Forces and potentials from energy bounds for ¹Σ⁺ and ³Σ⁺ in He₂H³⁺ (line with spacings R and 5R/4, R = 1.25 bohr)

Two electrons move in the continuum around fixed nuclei: H, He(1) and He(2) lie on a line in that order, with spacings R and 5R/4, where R = 1.25. In atomic units Ĥ = h₁ + h₂ + 1/r₁₂, with h = −∇²/2 − 1/r_H − 2/r_He(1) − 2/r_He(2). Energies omit the nuclear repulsion, 2/1.25 + 4/1.5625 + 2/2.8125 ≈ 4.871. The point group is C∞v, of whose rotations about the z axis only multiples of 45° are used to sort the states. In each of the sectors ¹Σ⁺ (totally symmetric) and ³Σ⁺, the levels are E₀ ≤ E₁ ≤ …, with each multiplet counted once. What does an enclosure of E₀ prove about the exact state?

Bounds are rounded outwards (lower ones and ρ down, upper ones up), and the factor 2λ + 2c − s is rounded up. Relative widths come from the printed numbers.

Certified lower bounds on the levels of h include −4.184 (1σ), −3.388 (2σ), −2.104 (3σ) and −1.566 (4σ). Their sums bound the levels of Ĥ, as the repulsion is positive. Bazley's projection, 1/r₁₂ ≥ (Q r₁₂ Q)⁻¹ with Q spanned by the pairs of 44 orbitals, restores part of it:

sector | some low configurations without repulsion | Bazley's E₀ ≥ | Bazley's E₁ ≥
¹Σ⁺ | (1σ)² −8.368, 1σ 2σ −7.572, (2σ)² −6.776 | −7.441 | −6.580
³Σ⁺ | 1σ 2σ −7.572, 1σ 3σ −6.288, 1σ 4σ −5.750 | −6.983 | −5.741

A normalized ψ of K correlated Gaussians has λ = ⟨Ĥ⟩ and r = (Ĥ − λ)ψ. Even with half its kinetic energy, h is certified to stay above −6.5. So with T the electrons' kinetic energy and any s > 0, Ĥ + c ≥ (T + s)/2 for c = 13 + s/2. Given ρ ≤ E₁ and μ ≥ ⟨r|(Ĥ + c)⁻¹|r⟩, the weighted Temple inequality bounds λ − E₀ by ε = μ(ρ + c)/(ρ − λ). Where Bazley's bound on E₀ is closer, ε is the distance to that. The part χ of ψ orthogonal to the exact state lies above ρ and has ⟨χ|Ĥ − E₀|χ⟩ ≤ ε, so ‖χ‖² ≤ b = ε/(ρ − λ) and ⟨χ|T|χ⟩ ≤ τ = 2ε + (2λ + 2c − s)b. By hydrogen's inequality ⟨χ|1/r|χ⟩ ≤ ‖χ‖‖∇χ‖, its 1/r₁₂ is at most √(bτ), and its Σ1/r over both electrons twice that. For an operator A ≥ 0, √⟨A⟩ obeys the triangle inequality, so the exact mean lies between the two values (√⟨ψ|A|ψ⟩ ± √⟨χ|A|χ⟩)², once the larger is divided by 1 − b. Each step is rounded outwards, with μ covering the rounding of λ, and each ± has one more unit in its last digit for the rounding of the root before it.

¹Σ⁺ has ρ = −6.58, s = 2 and c = 14. Some smaller bases give:

K | λ | μ | ε | b | τ | √(T in ψ) ± √τ | exact T
32 | −7.4027 | 0.00580 | 0.0383 | 0.0466 | 0.599 | 1.879 ± 0.775 | [1.2, 7.4]
64 | −7.40467 | 0.000809 | 0.00728 | 0.00883 | 0.114 | 1.880 ± 0.339 | [2.3, 5.0]
128 | −7.404939 | 6.48×10⁻⁵ | 0.000583 | 0.000707 | 0.00909 | 1.8798 ± 0.0955 | [3.18, 3.91]

At K = 256 (21 s), λ = −7.4049604 and μ = 5.61×10⁻⁶. Rounding up, ε = 0.0000505, b = 0.0000505/0.8249604 = 6.13×10⁻⁵, τ = 2·0.0000505 + 11.20·6.13×10⁻⁵ = 0.000788 and √(bτ) = 0.000220.

A | mean in ψ | its root ± √(bound in χ) | exact mean | relative width
T | 3.53357 | 1.8798 ± 0.0282 | [3.42, 3.65] | 6.5%
1/r₁₂ | 0.82845 | 0.9102 ± 0.0150 | [0.801, 0.857] | 6.8%
Σ1/r_H | 1.29958 | 1.1400 ± 0.0211 | [1.251, 1.349] | 7.5%
Σ1/r_He(1) | 2.97339 | 1.7244 ± 0.0211 | [2.90, 3.05] | 5.0%
Σ1/r_He(2) | 2.26030 | 1.5034 ± 0.0211 | [2.19, 2.33] | 6.2%

³Σ⁺ has ρ = −5.741, s = 2 and c = 14. Some smaller bases give:

K | λ | μ | ε | b | τ | √(T in ψ) ± √τ | exact T
32 | −6.9723 | 0.00332 | 0.0107 | 0.00870 | 0.127 | 2.101 ± 0.358 | [3.0, 6.1]
64 | −6.97358 | 0.000372 | 0.00250 | 0.00203 | 0.0295 | 2.101 ± 0.173 | [3.7, 5.2]
128 | −6.973714 | 3.69×10⁻⁵ | 0.000248 | 0.000202 | 0.00294 | 2.1013 ± 0.0544 | [4.18, 4.65]

At K = 256 (22 s), λ = −6.9737272 and μ = 3.63×10⁻⁶. Rounding up, ε = 0.0000244, b = 0.0000244/1.2327272 = 1.98×10⁻⁵, τ = 2·0.0000244 + 12.06·1.98×10⁻⁵ = 0.000288 and √(bτ) = 7.56×10⁻⁵.

A | mean in ψ | its root ± √(bound in χ) | exact mean | relative width
T | 4.41534 | 2.1013 ± 0.0171 | [4.34, 4.49] | 3.4%
1/r₁₂ | 0.578063 | 0.76030 ± 0.00871 | [0.564, 0.592] | 4.8%
Σ1/r_H | 1.29212 | 1.1367 ± 0.0124 | [1.264, 1.321] | 4.4%
Σ1/r_He(1) | 2.68689 | 1.6392 ± 0.0124 | [2.646, 2.728] | 3.1%
Σ1/r_He(2) | 2.65061 | 1.6281 ± 0.0124 | [2.610, 2.692] | 3.1%

The total energy E is E₀ ∈ [λ − ε, λ] plus the centres' own [4.8711, 4.8712]. The virial theorem gives the force on a uniform stretch, −R dE/dR = E + ⟨T⟩:

state | E | E + ⟨T⟩ | dE/dR | the frame tends to
¹Σ⁺ | [−2.5340, −2.5337] | [0.8860, 1.1163] | [−0.90, −0.70] | expand
³Σ⁺ | [−2.1027, −2.1025] | [2.2373, 2.3875] | [−1.91, −1.78] | expand

The exact means are ordered (with overlapping ones in braces) as follows.
T: ¹Σ⁺ < ³Σ⁺
1/r₁₂: ³Σ⁺ < ¹Σ⁺
Σ1/r_H: {¹Σ⁺, ³Σ⁺}
Σ1/r_He(1): ³Σ⁺ < ¹Σ⁺
Σ1/r_He(2): ¹Σ⁺ < ³Σ⁺